Weighted cluster bounds for the Kondo–Hubbard model on the two-leg ladder at n = 2/3

Spin-½ electrons move on an infinite one-dimensional lattice with sites A and B in each cell. Each site i also has a localized spin ½, labelled i′. Each cell's bonds, with the far end's cell offset in brackets, are of two types:
  α (legs): A–A(1), B–B(1)
  β (rungs): A–B
Each site has three bonds.

  H = −Σ_bonds t T_ij + Σ_sites [U d_i + J_K S_i·S_i′],

with T_ij = Σ_σ (c†_iσ c_jσ + h.c.), n_i = n_i↑ + n_i↓, d_i = n_i↑ n_i↓ and S_i the spin at i. Here t = 1, U = 10 and J_K = −8. There are n = 2/3 electrons per site, or 4/3 per cell, and e is the ground-state energy per site. How well do clusters of 2 to 5 sites, and stars, bound e from below?

Bounds are rounded outwards (lower ones down, upper ones up), and levels are rounded down unless marked “about”. Unless stated otherwise, gaps and percentages come from the printed numbers.

Single bonds. Sharing each site's terms equally among its bonds writes H − μ Σ n_i, with μ = −0.8, as a sum of two-site operators h.
  α, 2 per cell: h = −T_12 − (8/3)(S_1·S_1′ + S_2·S_2′) + (10/3)(d_1 + d_2) + (4/15)(n_1 + n_2). With N = 0 to 4 electrons the lowest levels are 0, −1.4, −1.3897, 37/15 and 116/15.
  β, 1 per cell: the same h as α.
A cell has ⟨Σ n_i⟩ = 4/3, so e ≥ [2 × (−1.4) − 1.4 − 0.8 × 4/3]/2 ≥ −2.6334.

Stars. Give each site its own terms, with μ = −1.5, and half of each of its bonds. Its neighbours then enter through a single orbital 2, with hopping ½√(Σt²).
  Σt² = 3 × 1², so h = −√0.75 T_12 − 8 S_1·S_1′ + 10 d_1 + 1.5 n_1, with lowest levels 0, −0.25 − 0.25√13 ≥ −1.1514, −1.4073, 6.25 − 0.25√741 ≥ −0.5554 and 13 for N = 0 to 4.
So e ≥ [2 × (−1.4073) − 1.5 × 4/3]/2 = −2.4073.

Upper bounds come from trial states. Uncorrelated sites, filled at random so as to minimize just the on-site terms, have energy −4/3. A Fermi sea among frozen local spins (a net spin of 0.83 per site) gives e ≤ −1.9794. Matrix-product states of bond dimension 16, 40 and 100 give e ≤ −1.9985, −2.0093 and −2.0126, the last with Sᶻ = 1 per cell. A gap is the distance from a lower bound to −2.0126, relative to the energy −4/3 + 2.0126 ≈ 0.6793 gained over the uncorrelated sites.

Anderson's clusters. Averaging a ground state over the lattice's symmetries keeps its energy and gives equivalent terms equal means. All sites are equivalent. So if a cluster operator h has the same total coefficient, for each type of term, as one cell of H − μ Σ n_i, then 2e − (4/3)μ = ⟨h⟩, which is at least the lowest level λ of h over all sectors of particle number and Sᶻ. Each bound has its own best μ, and a cluster's means refer to a mixture of the lowest states of h with the right density. The table gives the lower bound on e when each total is shared equally, and when the shares are optimized. Sites are named by position, so B1 is site B of cell 1.
row | sites | shape | bonds | largest sector | equal weights | optimized | gap | seconds
(a) | A0 B0 A1 | path | 1α 1β | 56 | −2.5427 | −2.4560 | 65% | 0.1
(b) | A0 B0 A1 B1 | 4-ring | 2α 2β | 346 | −2.2547 | −2.2547 | 36% | 0.1
(c) | A0 A1 B1 A2 | star | 2α 1β | 346 | −2.3100 | −2.2393 | 33% | 0.3
(d) | A0 B0 A1 B1 A2 | 4-ring, one dangling site | 3α 2β | 2252 | −2.2105 | −2.1723 | 24% | 4
At equal size, optimized (c) beats (b) despite having fewer bonds.

Number the sites as listed, from 1. Row (a) has bonds α 13, β 12. Its optimized weights, at μ = −0.48, round to
  h = −2 T_13 − T_12 − 11.06 S_1·S_1′ − 1.31 S_2·S_2′ − 3.63 S_3·S_3′ + 10.56 d_1 + 1.74 d_2 + 7.7 d_3 + 1.24 n_1 − 0.08 n_2 − 0.2 n_3.
With 0, 1, 2, … electrons the lowest levels are about 0.00, −3.51, −4.272, −4.243, −2.07, 6.69, 21.92. The proved minimum gives e ≥ [−4.2719 − 0.48 × 4/3]/2 ≥ −2.4560.

Row (c) has bonds α 12 24, β 23. In its certificate, at μ = −1.39, h is the sum over rows of the coefficient times the average of the operators.
operators | equal share | mean at equal shares (uncertified) | optimized coefficient, rounded
S_i·S_i′, total −16:
  S_1·S_1′, S_4·S_4′ | 1/2 | 0.17 | −3.54
  S_2·S_2′ | 1/4 | 0.12 | −10.69
  S_3·S_3′ | 1/4 | 0.17 | −1.77
d_i, total 20:
  d_1, d_4 | 1/2 | 0.004 | 6.61
  d_2 | 1/4 | 0.03 | 10.09
  d_3 | 1/4 | 0.004 | 3.3
n_i, total 2.78:
  n_1, n_4 | 1/2 | 0.69 | 0.65
  n_2 | 1/4 | 0.61 | 1.81
  n_3 | 1/4 | 0.69 | 0.32
The terms that leave no choice add −2(T_12 + T_24)/2 − T_23.
The levels are about 0.00, −2.26, −2.625, −2.626, −2.12, 1.87, 5.87, 10.71, 25.56. The proved minimum gives e ≥ [−2.6258 − 1.39 × 4/3]/2 ≥ −2.2396. A separate certificate, not shown, has less rounded coefficients, and its own minimum over all particle numbers gives −2.2393. Equal weights let ⟨n_3⟩ exceed ⟨n_2⟩ by 0.08, and the optimum brings both to about 0.67.

Reweighting (c) gains 0.0707, or 24% of its gap at equal weights. By the unrounded bounds of separate runs, reweighting only d_i gives 46% of that gain, only S_i·S_i′ gives 40% and only n_i gives 8%. Reweighting all but d_i gives 86%, all but S_i·S_i′ gives 77% and all but n_i gives 93%.

The gap 0.2267 of (c) splits among the terms of H by the difference of their uncertified means:
term | coefficient per site | mean in the bound | in the best trial state | part of the gap
T_ij on α bonds | −1 | 0.7042 | 0.4930 | 0.2112
T_ij on β bonds | −0.5 | 0.7042 | 0.5196 | 0.0923
S_i·S_i′ | −8 | 0.1591 | 0.1627 | −0.0288
d_i | 10 | 0.0090 | 0.0042 | −0.0480

Result: −2.1723 ≤ e ≤ −2.0126, a gap of 24%. The lower bound comes from row (d), by a separate certificate that is not shown. The best mean-field energy found, −1.9794, is too high by 0.0332 to 0.1929.